The mixture A₃B₂ in a three-dimensional trap, with Coulomb forces

Three bosons A of mass 4 and two bosons B of mass 1 move in ℝ³, each with p²/2m + ½mx² (ħ = ω = 1). A pair at distance r has V = 1/r for AA, V = 1/r for AB and V = 1/r for BB. E is the ground-state energy.

Bounds, including those on the pairs' levels, are rounded outwards (lower ones down, upper ones up). The gap and its percentage come from the printed numbers.

The total mass is 12 + 2 = 14. Post's identity makes H − 3/2 a sum of pair terms ½wp² + ½kr² + V, with k = mm′/14 and w = (m + m′)²/(14mm′). Bazley's projection certifies their levels.
pair | number | k | w | √(wk) | first order | level ≥
AA | 3 | 8/7 | 2/7 | 0.5714 | 0.8571 + 1.5958 | 2.0994
AB | 6 | 2/7 | 25/56 | 0.3571 | 0.5357 + 1.0093 | 1.3196
BB | 1 | 1/14 | 2/7 | 0.14286 | 0.2143 + 0.7979 | 0.7513
So E ≥ 1.5 + 3 × 2.0994 + 6 × 1.3196 + 0.7513 = 16.4671.

The internal kinetic energy of A₃ and B₂ can be reshared, since any normalized mix of pᵢ − P/N, pⱼ − P′/N′ and two species' relative momentum is conjugate to r, with P and P′ their total momenta. A share s from N bosons of total mass M gives like pairs w = 4s/M, and n unlike pairs √w = Σ√(s(N − 1)²/Mn) + √((M + M′)²/14MM′n). A gives 0.86 (was 6/7) to AA and 0.14 (was 1/7) to AB; B gives 0.87 (was 6/7) to AB and 0.13 (was 1/7) to BB (0.32 s to optimize).
pair | w, rounded down | √(wk) | first order | level ≥
AA | 0.86 × 1/3 ≥ 0.28666 | 0.5724 | 0.8586 + 1.5945 | 2.1003
AB | [√(0.14 × 1/18) + √(0.87 × 1/12) + √(7/72)]² ≥ 0.44790 | 0.3577 | 0.5366 + 1.0084 | 1.3202
BB | 0.13 × 2 ≥ 0.26000 | 0.13628 | 0.2044 + 0.8169 | 0.7451
Now E ≥ 1.5 + 3 × 2.1003 + 6 × 1.3202 + 0.7451 = 16.4672.

From above take exp(−½Σar²), with a = 0.6 for AA, 0.16 for AB and 0.0026 for BB. A pair has ⟨r²⟩ = (3/2)R and ⟨1/r⟩ = 2/√(πR), where R is its resistance in a network of conductances a. Modes within A have stiffness 3 × 0.6 + 2 × 0.16 = 2.12 and within B have stiffness 3 × 0.16 + 2 × 0.0026 = 0.4852. Energies are rounded up.
pair | R | (3/4)a(1/m + 1/m′) | (3/4)kR | ⟨V⟩ | all such pairs
AA | 2/2.12 ≈ 0.9434 | 0.2250 | 0.8087 | 1.1618 | 6.5865
AB | (2/3)/2.12 + (1/2)/0.4852 + 1/0.9600 ≈ 2.3866 | 0.1500 | 0.5115 | 0.7305 | 8.3520
BB | 2/0.4852 ≈ 4.122 | 0.0039 | 0.2209 | 0.5558 | 0.7806
With the centre of mass, E ≤ 17.2191.

So 16.4672 ≤ E ≤ 17.2191. The gap 0.7519 is 8.9% of the trial state's Σ|⟨V⟩| = 8.42, and resharing gained little. Gaussians of the unrounded widths overshoot the reshared levels by totals of 0.2943 for AA, 0.3753 for AB and 0.0789 for BB, leaving 0.0034 for the trial state's extra kinetic energy and rounding.

Scaling every V gives:
V for AB | A's share to AB | Post | reshared | upper
0.2/r | 0.14 | 9.674 | 9.675 | 9.725
4/r | 0.14 | 33.411 | 33.411 | 37.481